The Neumann gap of a polyomino of 25 squares

· · · A B · · ·
· C D E F · G ·
· H I J K L M N
O P Q R S · · ·
· · T U V · · ·
W X Y · · · · ·

With ∂ψ/∂n = 0 on the boundary of these 25 unit squares, the continuum −∇² has λ₁ = 0. Bound λ₂. Where does the comparison with a graph lose?

Bounds are rounded outwards (lower ones down, upper ones up). Widths come from the printed bounds.

Let m be the mean of ψ on a square. Over adjacent pairs, Σ(m − m′)² ≤ ∫|∇ψ|², and the variance within the squares is at most ∫|∇ψ|²/π². Adding the variances between and within them gives 1/λ₂ ≤ 1/a + 1/π², where a is the gap of the squares' graph Laplacian.

Dropping BF, CH, DI, FK, PQ, QR, RS, TU and UV leaves a tree. Join every pair of squares by its path. By Cauchy–Schwarz, 25/a is at most the largest total length of the paths through one link.

link | smaller side | sizes | each side's summed distances to it | total length
IJ | HIOPQTWXY | 9, 16 | 21, 35 | 9×16 + 16×21 + 9×35 = 795
JK | GKLMNSV | 7, 18 | 12, 46 | 7×18 + 18×12 + 7×46 = 664
IQ | QTWXY | 5, 20 | 10, 57 | 5×20 + 20×10 + 5×57 = 585
EJ | ABCDEF | 6, 19 | 7, 52 | 6×19 + 19×7 + 6×52 = 559
QT | TWXY | 4, 21 | 6, 77 | 4×21 + 21×6 + 4×77 = 518
KL | GLMN | 4, 21 | 5, 67 | 4×21 + 21×5 + 4×67 = 457
TY | WXY | 3, 22 | 3, 98 | 3×22 + 22×3 + 3×98 = 426
LM | GMN | 3, 22 | 2, 88 | 3×22 + 22×2 + 3×88 = 374
HI | HOP | 3, 22 | 3, 66 | 3×22 + 22×3 + 3×66 = 330
XY | WX | 2, 23 | 1, 120 | 2×23 + 23×1 + 2×120 = 309
HP | OP | 2, 23 | 1, 88 | 2×23 + 23×1 + 2×88 = 245
AE | AB | 2, 23 | 1, 75 | 2×23 + 23×1 + 2×75 = 219
DE | CD | 2, 23 | 1, 75 | 2×23 + 23×1 + 2×75 = 219
KS | SV | 2, 23 | 1, 73 | 2×23 + 23×1 + 2×73 = 215
JR | RU | 2, 23 | 1, 62 | 2×23 + 23×1 + 2×62 = 193
WX | W | 1, 24 | 0, 143 | 24 + 143 = 167
GM | G | 1, 24 | 0, 111 | 24 + 111 = 135
MN | N | 1, 24 | 0, 111 | 24 + 111 = 135
OP | O | 1, 24 | 0, 111 | 24 + 111 = 135
AB | B | 1, 24 | 0, 98 | 24 + 98 = 122
CD | C | 1, 24 | 0, 98 | 24 + 98 = 122
SV | V | 1, 24 | 0, 96 | 24 + 96 = 120
RU | U | 1, 24 | 0, 85 | 24 + 85 = 109
EF | F | 1, 24 | 0, 77 | 24 + 77 = 101

So a ≥ 5/159 and λ₂ ≥ 0.0313. The full Laplacian has the diagonal (2, 2, 2, 3, 4, 3, 1, 3, 4, 4, 4, 2, 3, 1, 1, 3, 4, 4, 3, 3, 3, 2, 1, 2, 2). With 0.114 taken off it, the pivots are 1.89, 1.36, 1.89, 2.36, 2.72, 1.44, 0.886, 2.21, 2.62, 2.68, 2.38, 1.47, 1.08, −0.044, 0.886, 1.20, 2.35, 3.40, 3.65, 2.39, 2.07, 1.14, 0.886, 0.757, 0.0082. Only N's is negative, so a > 0.114 and λ₂ ≥ 0.112. From above, try a bilinear ψ with these corner values:

  ·   ·   ·   2   2   2   ·   ·   ·
  ·  −3  −2   0   2   3  21  20   ·
  ·  −3  −3  −1   2   6  17  21  23
 −6  −5  −4  −2   0   5  15  21  23
 −6  −5  −6  −5  −2  −1   ·   ·   ·
−17 −16 −11  −8  −4  −2   ·   ·   ·
−17 −16 −13 −11   ·   ·   ·   ·   ·

Summed from A to Y, ∫|∇ψ|² = (16 + 4 + 4 + 30 + 40 + 60 + 52 + 16 + 30 + 52 + 136 + 676 + 160 + 24 + 6 + 10 + 52 + 76 + 166 + 124 + 112 + 28 + 6 + 106 + 76)/6 = 1031/3, ∫ψ² = (88 + 184 + 274 + 96 + 40 + 408 + 14062 + 514 + 240 + 28 + 448 + 4498 + 12400 + 17436 + 1092 + 904 + 676 + 220 + 88 + 2086 + 868 + 196 + 9804 + 7108 + 4198)/36 = 19489/9 and ∫ψ = −1. Without its mean, ψ gives λ₂ ≤ 0.159. On triangles of diameter h, Crouzeix–Raviart elements with Liu's correction, and conforming linear ones, give these lower and upper bounds:

h | edges | lower | upper | width/upper | time
1 | 167 | 0.125 | 0.159 | 21% | 10 ms
1/2 | 634 | 0.134 | 0.148 | 9.5% | 20 ms
1/4 | 2468 | 0.1378 | 0.1431 | 3.7% | 50 ms
1/8 | 9736 | 0.1393 | 0.1415 | 1.6% | 0.5 s (also bounding λ₃ to λ₆)

Test each step on an accurate normalized trial state, of energy 0.1404 (uncertified). Its Σ(m − m′)² is 0.116, which is 83% of that energy. Its means carry 98.9% of the norm, and their Rayleigh quotient on the graph is 0.117, against a ≈ 0.115. The largest jumps in m are 0.17 at KL, 0.16 at LM, 0.084 at TY and 0.077 at JK.